Enclosing the natural occupation numbers of SiBr⁺

SiBr⁺ has a bond of 2.12 Å, with z pointing from Si to Br. Ĥ is the Coulomb Hamiltonian of 10 electrons (38 more are frozen) in 8 orbitals: 10σ² 11σ² 5π⁴ 12σ² of Hartree–Fock (RHF) in cc-pVTZ, and the 3 virtual combinations closest to the STO-3G space. Its rounded integrals define a finite-basis problem, not the continuum one. Energies are in mEh, with totals counted from E(RHF) = −2861.137 Eh. The Fock levels are 10σ −1280 (87% on Br), 11σ −871 (56% on Si), 5π −683 (91% on Br), 12σ −663 (63% on Si), 6π −151 (91% on Si) and 13σ 63 (69% on Si). Percentages are uncertified weights of orbitals on atoms and, below, of vectors in excitations i → a of the RHF determinant (only the largest are listed).

ψ is the lowest of 328 ¹A₁ states (in C₂v), and n₁ ≥ … ≥ n₈ are the eigenvalues of its spin-summed one-electron density matrix. Given sharp floors L under its energy and β under the next level, bound them from the energies E and occupations of trial states φ: the normalized Møller–Plesset wavefunctions through a given order. Bounds are rounded outwards. Widths are taken from the printed bounds; other table entries, intermediate steps and diagnostics use unrounded values.

As an exception, sums of occupations come from their rounded bounds. The margin (±) from Weyl's inequality is rounded up.

The second ¹A₁ level (89% 5π → 6π), rounded down, is β = 198. A verified Cholesky factorization of Ĥ − β plus a rank-one term proves that only ψ lies below it (this step needs the whole matrix, and is not timed below). A converged Temple bound gives L ≈ −47.327. By Eckart, the angle between φ and ψ has sin²θ ≤ (E − L)/(β − L). Half of any orbital's occupation is a probability, sin²α, and no measurement separates two states by more than their angle, so α moves by at most θ. By min–max this holds for each n_k.

Order 2 lies 2.1267 above L, so θ ≤ arcsin √(2.1267/245.327) ≈ 0.09325. Its n₆ = 0.0294 has α = 0.1216, so ψ's lies between 2 sin²(0.1216 − θ) and 2 sin²(0.1216 + θ), in [0.001, 0.091]. Its n₅ = 1.9551 has α = 1.4205, so ψ's lies between 2 sin²(1.4205 − θ) and 2 sin²(1.4205 + θ), in [1.883, 1.994]. Weyl's inequality with the trace distance gives only n₆ = 0.0294 ± 0.187, which does not even prove it positive. The last column divides by the uncertified true n₆ = 0.0433.
φ | dimension | ms to find φ | E − L | θ ≤ | true θ (uncertified) | n₅ of φ | of ψ | n₆ of φ | of ψ | width/n₆
RHF | 1 | <0.1 | 47.3 | 0.455 | 0.24 | 2 | [1.614, 2] | 0 | [0, 0.386] | 8.9
order 1 | 44 | 0.4 | 8.34 | 0.186 | 0.11 | 1.9771 | [1.833, 2] | 0.0178 | [0, 0.153] | 3.5
order 2 | 251 | 0.7 | 2.13 | 0.0933 | 0.051 | 1.9551 | [1.883, 1.994] | 0.0294 | [0.001, 0.091] | 2.1
order 3 | 328 | 0.9 | 0.915 | 0.0612 | 0.028 | 1.9443 | [1.897, 1.978] | 0.0383 | [0.012, 0.079] | 1.5
order 4 | 328 | 1 | 0.645 | 0.0513 | 0.017 | 1.9394 | [1.899, 1.970] | 0.0405 | [0.016, 0.075] | 1.4
order 6 | 328 | 1 | 0.581 | 0.0487 | 0.012 | 1.9367 | [1.898, 1.967] | 0.0426 | [0.019, 0.076] | 1.3
order 8 | 328 | 2 | 0.609 | 0.0499 | 0.012 | 1.9363 | [1.896, 1.967] | 0.0430 | [0.018, 0.077] | 1.4

With order 6's θ ≤ 0.0487:
occupation | φ's natural orbital | in φ | α | in ψ
n₁ | 90% 10σ | 1.9996 | 1.5558 | [1.9919, 2]
n₂, n₃ | 100% 5π | 1.9860 | 1.4870 | [1.965, 1.998]
n₄ | 58% 11σ | 1.9830 | 1.4785 | [1.960, 1.997]
n₅ | 65% 12σ | 1.9367 | 1.3919 | [1.898, 1.967]
n₆, n₇ | 100% 6π | 0.0426 | 0.1464 | [0.019, 0.076]
n₈ | 100% 13σ | 0.0237 | 0.1090 | [0.007, 0.050]

The weak occupations, from n₆ on, add up to [0.04, 0.21], while 10 less the others gives [0.04, 0.23]. Between 0.02 and 1.98, a common rule for choosing active orbitals, lies n₅, and 6 others remain undecided. Lowering L by 0.1 would widen n₆ to [0.017, 0.079], by 1 to [0.008, 0.101] and by 10 to [0, 0.238].

Varying Si–Br, with new orbitals, order 6 gives:
Si–Br | E − L | β − L | θ ≤ | n₅ of φ | of ψ | n₆ of φ | of ψ
1.80 Å | 0.00574 | 334 | 0.00415 | 1.9451 (12σ) | [1.9423, 1.9478] | 0.0377 (6π) | [0.0355, 0.0401]
2.12 Å | 0.581 | 245 | 0.0487 | 1.9367 (12σ) | [1.898, 1.967] | 0.0426 (6π) | [0.019, 0.076]
2.50 Å | 30.4 | 164 | 0.446 | 1.9270 (12σ) | [1.291, 2] | 0.0546 (6π) | [0, 0.659]
2.90 Å | – | – | no bound | – | – | – | –
3.40 Å | 18.9 | 59 | 0.602 | 1.7513 (12σ) | [0.655, 2] | 0.2517 (13σ) | [0, 1.350]